A ring of 18 squares around 1/3 of a flux quantum

· A B C D · ·
E F G ○ H I J
K ○ ○ ○ ○ L ·
M N O P Q R ·

A flux f = 1/3 threads the hole ○, and the lettered unit squares are field-free, with Neumann walls. Bound the lowest eigenvalue λ₁ of the continuum magnetic Laplacian.

Bounds, including those on the difference between two levels, are rounded outwards (lower ones down, upper ones up). Gaps and that difference come from the printed bounds.

For an upper bound, let ψ have constant modulus, and let its phase change only across the strips from the hole to the outside: C, K, L, N, O, P and Q of length 1; AF, BG and DH of length 2; EFG and HIJ of length 3. They cross at right angles in F, G and H, and add like resistors, to Σ1/length = 55/6, so λ₁ ≤ (2π/3)²/(18×55/6) ≤ 0.0266.

From below, split ψ into its means on the squares and a remainder, which costs at least π². That gives 1/λ₁ ≤ 1/a + 1/π², where a is the lowest level of the squares' graph Laplacian, with the phase 2π/3 on MN. Less 0.0161, that matrix has these Gaussian pivots:

square | neighbours | diagonal | pivot
A | B F | 1.9839 | 1.984
B | A C G | 2.9839 | 2.480
C | B D | 1.9839 | 1.581
D | C H | 1.9839 | 1.351
E | F K | 1.9839 | 1.984
F | A E G | 2.9839 | 1.835
G | B F | 1.9839 | 0.538
H | D I | 1.9839 | 1.118
I | H J L | 2.9839 | 2.089
J | I | 0.9839 | 0.505
K | E M | 1.9839 | 1.051
L | I R | 1.9839 | 1.027
M | K N | 1.9839 | 1.009
N | M O | 1.9839 | 0.993
O | N P | 1.9839 | 0.977
P | O Q | 1.9839 | 0.960
Q | P R | 1.9839 | 0.942
R | L Q | 1.9839 | 0.00010

All 18 are positive, so a > 0.0161 and λ₁ ≥ 0.0160. On Crouzeix–Raviart triangles of diameter h:

h | edges | Liu's bound | linear Ritz | gap/Ritz | time
1 | 125 | 0.0181 | 0.0223 | 19% | 20 ms
1/2 | 466 | 0.0191 | 0.0208 | 8.2% | 30 ms
1/4 | 1796 | 0.01958 | 0.02025 | 3.3% | 60 ms
1/8 | 7048 | 0.01977 | 0.02004 | 1.3% | 0.3 s

Given Liu's bound on a higher level, Lehmann–Goerisch with quartic elements encloses two.

f | graph bound | given | λ₁ | λ₂ | strips' bound
1/10 | 0.00145 | λ₃ ≥ 0.217 | 0.001814 to 0.001815 | 0.1432 to 0.1433 | π²/4125 ≤ 0.00240
1/5 | 0.00582 | λ₃ ≥ 0.251 | 0.007238 to 0.007239 | 0.1156 to 0.1157 | 4π²/4125 ≤ 0.00958
3/10 | 0.0129 | λ₃ ≥ 0.287 | 0.01618 to 0.01619 | 0.08983 to 0.08984 | 3π²/1375 ≤ 0.0216
1/3 | 0.0160 | λ₃ ≥ 0.299 | 0.01989 to 0.01991 | 0.08193 to 0.08194 | 4π²/1485 ≤ 0.0266
2/5 | 0.0229 | λ₃ ≥ 0.319 | 0.02825 to 0.02826 | 0.06745 to 0.06746 | 16π²/4125 ≤ 0.0383
9/20 | 0.0286 | λ₃ ≥ 0.33 | 0.03477 to 0.03478 | 0.05834 to 0.05835 | 27π²/5500 ≤ 0.0485
1/2 | 0.0324 | λ₃ ≥ 0.334 | 0.03858 to 0.03859 | 0.05366 to 0.05368 | π²/165 ≤ 0.0599

At f = 1/2 they avoid crossing by 0.0150 to 0.0151, and the lower quartic state has these probabilities, in percent and uncertified:

  · 8.9 9.3 9.3 8.8   ·   ·
6.6 8.2 9.1   ○ 7.9 6.9 7.0
4.5   ○   ○   ○   ○ 4.9   ·
2.6 1.2 0.2 0.2 1.4 3.0   ·